Bounds on the charge gap of a C₁₂H₁₀ hydrocarbon with two hexagons in the Hubbard model

The molecule is C₁₂H₁₀, with the SMILES C=C1C=CC=C2C(=C)C=CC=C12. Its 12 carbons, numbered in that order, have one π orbital each, and the 13 bonds are 1–2–…–8, 9–10–11–12, 2–12, 6–12 and 7–9. The Hamiltonian is H = −t Σ hᵢⱼ + U Σ nᵢ↑nᵢ↓, where hᵢⱼ = Σσ (c†ᵢσ cⱼσ + h.c.) hops along a bond. Here t = 1 and U = 3, so energies are in units of t.

E(N) is the lowest energy of this finite lattice model with N π electrons and any spin. We bound Δ = E(13) + E(11) − 2E(12), the model's ionization energy less its electron affinity.

Bounds are rounded outwards (lower ones down, upper ones up). Differences and percentages come from the printed numbers.

The Hückel levels are ±2.3903, ±1.7722, ±1.4559, ±1 (twice) and ±0.1621, so 12 free electrons close a shell below a gap of 0.3242. Atom by atom, the frontier orbitals are (0.51, 0.08, −0.31, −0.13, 0.29, 0.18, −0.08, −0.51, 0.31, 0.13, −0.29, −0.18) at −0.1621 and (0.51, −0.08, −0.31, 0.13, 0.29, −0.18, −0.08, 0.51, −0.31, 0.13, 0.29, −0.18) at 0.1621. The graph is bipartite, so particle–hole symmetry gives E(13) = E(11) + 3.

energy | N = 11 | N = 12 | N = 13 | second difference
free electrons | −15.3989 | −15.5610 | −15.3989 | 0.3242
least interaction energy | 0 | 0 | 3 | 3
best determinant found (upper bounds) | −8.302 | −7.564 | −5.302 | 1.524
Lanczos vector (upper bounds) | −9.681 | −8.691 | −6.681 | 1.020

The Lanczos vectors have spins 1/2, 0 and 1/2. To prove Δ > 0, lower bounds on E(11) and E(13) must add up to more than 2×(−8.691) = −17.382. For each N we minimize ⟨H⟩ over moments for which ⟨A†B⟩ is a positive semidefinite matrix and ⟨A†(Σnᵢ − N)⟩ = 0, averaging over the symmetry (1↔8, 2↔7, 3↔9, 4↔10, 5↔11, 6↔12), and verify the dual solution in interval arithmetic. For N = 11 and 13 every multiplet has a member with total Sᶻ = ½, so that is fixed too. Rung 0 draws A and B from 1, cᵢσ, nᵢ, nᵢ↑nᵢ↓, cᵢ↑cᵢ↓ and the spins Sᵢ, and each later rung adds a family, all together with adjoints, spin-rotated images and i ↔ j.

rung | added | most moments | seconds | E(11) ≥ | E(12) ≥ | E(13) ≥ | Δ ≥ | Δ ≤
0 | – | 468 | 0.7 | −15.399 | −15.562 | −12.399 | −10.416 | 14.762
1 | nᵢ↓cᵢ↑ on the 12 atoms | 672 | 1 | −10.693 | −9.670 | −7.693 | −1.004 | 2.978
2 | Sᶻᵢcⱼ↑ + S⁻ᵢcⱼ↓ on the 13 bonds | 1525 | 5.7 | −10.201 | −9.158 | −7.201 | −0.020 | 1.954
3 | Sᶻᵢcₖ↑ + S⁻ᵢcₖ↓ on the 18 pairs i, k two bonds apart | 3718 | 61 | −10.063 | −8.983 | −7.063 | 0.256 | 1.604

Rung 3 is the first to prove Δ > 0. By the last, 12 electrons are favoured over both 11 and 13 for every chemical potential between −8.691 + 10.063 = 1.372 and −7.063 + 8.691 = 1.628. The last brackets on the three energies are 0.382, 0.292 and 0.382 wide, which makes that on Δ 1.348 wide, or 132% of the trial states' |Δ|.

Rung 2 gives these bounds when it is told less about the sector.

rung 2 with | E(11) ≥ | E(12) ≥ | E(13) ≥ | Δ ≥ | Δ ≤
no condition on Sᶻ | −10.260 | −9.158 | −7.260 | −0.138 | 1.954
only ⟨Σnᵢ⟩ = N | −10.260 | −9.158 | −7.260 | −0.138 | 1.954

These are some of the last rung's uncertified moments, with the symmetry-averaged trial states' in brackets.

moment | N = 11 | N = 12 | N = 13
⟨n₁⟩ | 0.907 (0.895) | 1.000 (1.000) | 1.093 (1.105)
⟨n₂⟩ | 0.917 (0.927) | 1.000 (1.000) | 1.083 (1.073)
⟨n₃⟩ | 0.917 (0.920) | 1.000 (1.000) | 1.083 (1.080)
⟨n₄⟩ | 0.930 (0.934) | 1.000 (1.000) | 1.070 (1.066)
⟨n₅⟩ | 0.906 (0.896) | 1.000 (1.000) | 1.094 (1.105)
⟨n₆⟩ | 0.924 (0.929) | 1.000 (1.000) | 1.076 (1.071)
Σ⟨nᵢ↑nᵢ↓⟩ | 1.178 (1.348) | 1.545 (1.631) | 2.178 (2.348)

For other values of U rung 2 gives:

U | E(11) | E(12) | E(13) | Δ ≥ | trial Δ | Δ ≤
1 | [−13.207, −13.102] | [−12.938, −12.808] | [−12.207, −12.102] | 0.202 | 0.412 | 0.672
2 | [−11.508, −11.204] | [−10.835, −10.529] | [−9.508, −9.204] | 0.042 | 0.650 | 1.262
4 | [−9.203, −8.490] | [−7.840, −7.251] | [−5.203, −4.490] | 0.096 | 1.522 | 2.700
8 | [−6.916, −5.864] | [−4.767, −4.124] | [1.084, 2.136] | 2.416 | 4.520 | 5.806
16 | [−5.233, −4.168] | [−2.558, −2.145] | [10.767, 11.832] | 9.824 | 11.954 | 12.780